The Neumann gap of a polyomino of 25 squares

· · · · · · · A B ·
· · · · · C D E F G
· · · H I J · · · ·
· · · · K L M · · ·
· · · · N O P · · ·
Q R S T U V · · · ·
W · X · Y · · · · ·

With ∂ψ/∂n = 0 on the boundary of these 25 unit squares, the continuum −∇² has λ₁ = 0. Bound λ₂. Does the Payne–Weinberger bound for convex regions survive?

Bounds are rounded outwards (lower ones down, upper ones up). Widths and ratios come from the printed bounds.

Let m be the mean of ψ on a square. Over adjacent pairs, Σ(m − m′)² ≤ ∫|∇ψ|², and the variance within the squares is at most ∫|∇ψ|²/π². Adding the variances between and within them gives 1/λ₂ ≤ 1/a + 1/π², where a is the gap of the squares' graph Laplacian.

Dropping BF, JL, NO, OP and UV leaves a tree. Join every pair of squares by its path. By Cauchy–Schwarz, 25/a is at most the largest total length of the paths through one link.

link | smaller side | sizes | each side's summed distances to it | total length
IK | ABCDEFGHIJ | 10, 15 | 33, 47 | 10×15 + 15×33 + 10×47 = 1115
KN | NQRSTUWXY | 9, 16 | 27, 54 | 9×16 + 16×27 + 9×54 = 1062
IJ | ABCDEFGJ | 8, 17 | 24, 63 | 8×17 + 17×24 + 8×63 = 1048
NU | QRSTUWXY | 8, 17 | 19, 70 | 8×17 + 17×19 + 8×70 = 1019
CJ | ABCDEFG | 7, 18 | 17, 80 | 7×18 + 18×17 + 7×80 = 992
CD | ABDEFG | 6, 19 | 11, 98 | 6×19 + 19×11 + 6×98 = 911
TU | QRSTWX | 6, 19 | 12, 88 | 6×19 + 19×12 + 6×88 = 870
DE | ABEFG | 5, 20 | 6, 117 | 5×20 + 20×6 + 5×117 = 805
ST | QRSWX | 5, 20 | 7, 107 | 5×20 + 20×7 + 5×107 = 775
KL | LMOPV | 5, 20 | 6, 79 | 5×20 + 20×6 + 5×79 = 615
RS | QRW | 3, 22 | 3, 128 | 3×22 + 22×3 + 3×128 = 516
QR | QW | 2, 23 | 1, 150 | 2×23 + 23×1 + 2×150 = 369
AE | AB | 2, 23 | 1, 140 | 2×23 + 23×1 + 2×140 = 349
EF | FG | 2, 23 | 1, 140 | 2×23 + 23×1 + 2×140 = 349
LM | MP | 2, 23 | 1, 102 | 2×23 + 23×1 + 2×102 = 273
LO | OV | 2, 23 | 1, 102 | 2×23 + 23×1 + 2×102 = 273
QW | W | 1, 24 | 0, 173 | 24 + 173 = 197
AB | B | 1, 24 | 0, 163 | 24 + 163 = 187
FG | G | 1, 24 | 0, 163 | 24 + 163 = 187
SX | X | 1, 24 | 0, 133 | 24 + 133 = 157
MP | P | 1, 24 | 0, 125 | 24 + 125 = 149
OV | V | 1, 24 | 0, 125 | 24 + 125 = 149
UY | Y | 1, 24 | 0, 105 | 24 + 105 = 129
HI | H | 1, 24 | 0, 94 | 24 + 94 = 118

So a ≥ 5/223 and λ₂ ≥ 0.0223. The full Laplacian has the diagonal (2, 2, 2, 2, 3, 3, 1, 1, 3, 3, 3, 4, 2, 3, 4, 2, 2, 2, 3, 2, 4, 2, 1, 1, 1). With 0.0447 taken off it, the pivots are 1.96, 1.44, 1.96, 1.44, 1.57, 1.09, 0.042, 0.955, 1.91, −0.288, 3.39, 7.23, 1.82, 2.65, 3.46, 1.07, 1.96, 1.44, 2.26, 1.51, 2.87, 1.13, 0.186, 0.089, 0.00076. Only J's is negative, so a > 0.0447 and λ₂ ≥ 0.0444. From above, try a bilinear ψ with these corner values:

  ·   ·   ·   ·   ·   ·   · −19 −20 −21   ·
  ·   ·   ·   ·   ·  −9 −11 −17 −20 −21 −22
  ·   ·   ·  −2  −2  −5  −9 −16 −19 −21 −22
  ·   ·   ·  −2  −2  −2  −1   0   ·   ·   ·
  ·   ·   ·   ·   2   2   1   1   ·   ·   ·
 21  20  18  13   7   4   3   2   ·   ·   ·
 22  21  17  14   8   6   5   ·   ·   ·   ·
 22  22  16  16   7   8   ·   ·   ·   ·   ·

Summed from A to Y, ∫|∇ψ|² = (34 + 6 + 112 + 268 + 60 + 16 + 6 + 0 + 36 + 220 + 96 + 58 + 16 + 96 + 30 + 16 + 12 + 58 + 100 + 222 + 52 + 30 + 4 + 24 + 12)/6 = 264, ∫ψ² = (13012 + 15132 + 2656 + 6454 + 11694 + 14770 + 16644 + 144 + 288 + 754 + 48 + 28 + 10 + 552 + 240 + 118 + 15882 + 13024 + 8698 + 4080 + 1432 + 744 + 17032 + 8940 + 1896)/36 = 12856/3 and ∫ψ = −1/4. Without its mean, ψ gives λ₂ ≤ 0.0617. On triangles of diameter h, Crouzeix–Raviart elements with Liu's correction, and conforming linear ones, give these lower and upper bounds:

h | edges | lower | upper | width/upper | time
1 | 171 | 0.0487 | 0.0617 | 21% | 10 ms
1/2 | 642 | 0.0520 | 0.0573 | 9.2% | 30 ms
1/4 | 2484 | 0.0535 | 0.0556 | 3.8% | 50 ms
1/8 | 9768 | 0.05411 | 0.05493 | 1.5% | 0.4 s (also bounding λ₃ to λ₆)

The farthest corners are 10 apart across and 6 in height. For a convex region, Payne and Weinberger would give λ₂ ≥ π²/136 ≥ 0.0725. Here that is false: it is 1.32 times the upper bound 0.05493, and the bilinear trial state already refutes it.